A particle in a polyomino of 18 squares

· · · A · ·
· · · B · ·
· C D E F G
H I J K L ·
M N O · · ·
P Q R · · ·

A to R are unit squares. Bound the lowest eigenvalue λ of the continuum −∇² in the lettered region, with ψ = 0 on its walls. Where is the coarse lower bound's slack?

Bounds are rounded outwards (lower ones down, upper ones up). Gaps come from the printed bounds.

Enlarging the region lowers λ, so the enclosing 6×6 box gives λ ≥ π²(1/36 + 1/36) ≥ 0.5483. Rounding it into a disc of the same area 18 also lowers it (Faber–Krahn), so λ ≥ 2.4048²π/18 ≥ 1.009. Along a wall-to-wall chord of length ℓ, the kinetic energy is at least π²/ℓ² per unit probability. Summed over the axis-parallel chords through a point, 1/ℓ² is 1/25 + 1/16 = 41/400 in C, D, E, I, J and K; 1/25 + 1/9 = 34/225 in H; 1/16 + 1/9 = 25/144 in N, O, Q and R; 1/9 + 1/9 = 2/9 in M and P; 1/25 + 1/4 = 29/100 in F and L; 1/25 + 1 = 26/25 in G; and no less in A and B. So λ ≥ 41π²/400 ≥ 1.011.

The inscribed 3×3 rectangle HIJMNOPQR gives λ ≤ 2π²/9 ≤ 2.194. A better trial state mixes the normalized ground states of three rectangles, each extended by zero: u₁ on HIJMNOPQR (3×3, level 2.194), u₂ on CDEFIJKL (4×2, level 3.085) and u₃ on CDIJNOQR (2×4, level 3.085). Where they overlap, (∫uᵢuⱼ, ∫∇uᵢ·∇uⱼ) is (0.0823, −0.309) for u₁u₂; (0.722, 1.24) for u₁u₃; (0.360, 0.445) for u₂u₃. These are rounded to the safe side, and ψ = 10u₁ + 5u₂ + 2u₃ has ∫ψ² ≥ 173.31 and ∫|∇ψ|² ≤ 336.465, so λ ≤ 1.942.

Hersch's method gives each shared edge its own number p, and adds p∫ψ² over that edge to the energy on one side and −p∫ψ² on the other, which changes nothing in total. Each square then separates into intervals with these Robin coefficients at their ends (∞ at walls), and λ is at least the lowest square's level. The table gives each interval's two coefficients and its ground state, with rounded constants and coordinates measured within the square, and adds up the exact levels, each rounded down.

square | x ends: ground state | y ends: ground state | level ≥
A | (∞, ∞): sin(πx) | (−2.88, ∞): sinh(2.86(1−y)) | 9.869 − 8.187 = 1.682
B | (∞, ∞): sin(πx) | (−2.86, 2.88): sinh(2.86(1−y) + 2.8) | 9.869 − 8.180 = 1.689
C | (∞, −0.13): sin(1.48x) | (−1.17, ∞): sinh(0.726(1−y)) | 2.200 − 0.528 = 1.672
D | (0.13, 0.19): cos(0.558x − 0.23) | (−0.51, ∞): sin(1.15(1−y)) | 0.310 + 1.333 = 1.643
E | (−0.19, 1.35): sin(0.802(1−x) + 0.54) | (−0.24, 2.86): sin(0.999(1−y) + 0.34) | 0.643 + 0.997 = 1.640
F | (−1.35, 2.88): sinh(1.27(1−x) + 0.47) | (0.43, ∞): sin(1.80(1−y)) | −1.613 + 3.256 = 1.643
G | (−2.88, ∞): sinh(2.86(1−x)) | (∞, ∞): sin(πy) | −8.187 + 9.869 = 1.682
H | (∞, −1.15): sinh(0.681x) | (−0.17, ∞): sin(1.45(1−y)) | −0.464 + 2.115 = 1.651
I | (1.15, 0.06): cos(0.946x − 0.88) | (−0.06, 1.17): cos(0.865y + 0.069) | 0.894 + 0.748 = 1.642
J | (−0.06, 1.11): cos(0.848x + 0.071) | (0.49, 0.51): cos(0.960y − 0.47) | 0.718 + 0.921 = 1.639
K | (−1.11, 0.96): cosh(1.13(1−x) + 1.3) | (∞, 0.24): sin(1.71y) | −1.275 + 2.924 = 1.649
L | (−0.96, ∞): sin(0.345(1−x)) | (∞, −0.43): sin(1.24y) | 0.119 + 1.527 = 1.646
M | (∞, −0.69): sin(0.935x) | (0.75, 0.17): cos(0.889y − 0.70) | 0.874 + 0.791 = 1.665
N | (0.69, 0.35): cos(0.967x − 0.62) | (0.82, 0.06): cos(0.843y − 0.77) | 0.935 + 0.710 = 1.645
O | (−0.35, ∞): sin(1.31(1−x)) | (0.82, −0.49): sinh(0.254y + 0.32) | 1.715 − 0.065 = 1.650
P | (∞, −0.66): sin(0.976x) | (∞, −0.75): sin(0.845y) | 0.953 + 0.713 = 1.666
Q | (0.66, 0.59): cos(1.06x − 0.56) | (∞, −0.82): sin(0.722y) | 1.129 + 0.520 = 1.649
R | (−0.59, ∞): sin(1.06(1−x)) | (∞, −0.82): sin(0.722y) | 1.133 + 0.520 = 1.653

Hence λ ≥ 1.639, set by J. Subdividing tightens this. Each row below uses the optimal p on its grid for the lower bound, and Rayleigh–Ritz with piecewise biquadratic functions for the upper one. Graded parts grow as 1:3:5:… from both ends.

parts per side | numbers p | functions | lower | upper | gap/upper | time
1 | 24 | 49 | 1.647 | 1.788 | 7.9% | 9 ms
2 equal | 120 | 241 | 1.706 | 1.775 | 3.9% | 30 ms
4 equal | 528 | 1057 | 1.739 | 1.770 | 1.8% | 50 ms
8 equal | 2208 | 4417 | 1.754 | 1.768 | 0.79% | 0.2 s
8 graded | 2208 | 4417 | 1.7595 | 1.7669 | 0.42% | 0.2 s
16 graded | 9024 | 18049 | 1.7646 | 1.7667 | 0.12% | 1.1 s

The certificate's 1.639 closes 83% of the gap between the chords' 1.011 and the upper bound 1.7667.

With undivided squares, the best p makes all 18 levels equal, and their Lagrange multipliers act as probabilities. On the best trial state the 18 inequalities have a total slack of 1.7667 − 1.647 ≈ 0.12. The shares, uncertified, are:

square | multiplier | trial probability | slack
N | 21.3% | 23.7% | 1.4%
I | 18.7% | 19.0% | 28.7%
J | 17.6% | 15.6% | 39.9%
O | 9.0% | 9.7% | 7.2%
M | 5.8% | 6.4% | 0.4%
Q | 4.7% | 5.6% | 0.1%
D | 6.0% | 5.1% | 2.4%
H | 3.0% | 3.1% | 4.0%
C | 2.8% | 2.7% | 4.2%
K | 3.5% | 2.6% | 5.4%
E | 3.7% | 2.3% | 5.2%
R | 1.5% | 1.9% | <0.1%
P | 1.4% | 1.7% | <0.1%
the other five together | 1.0% | 0.6% | 1.1%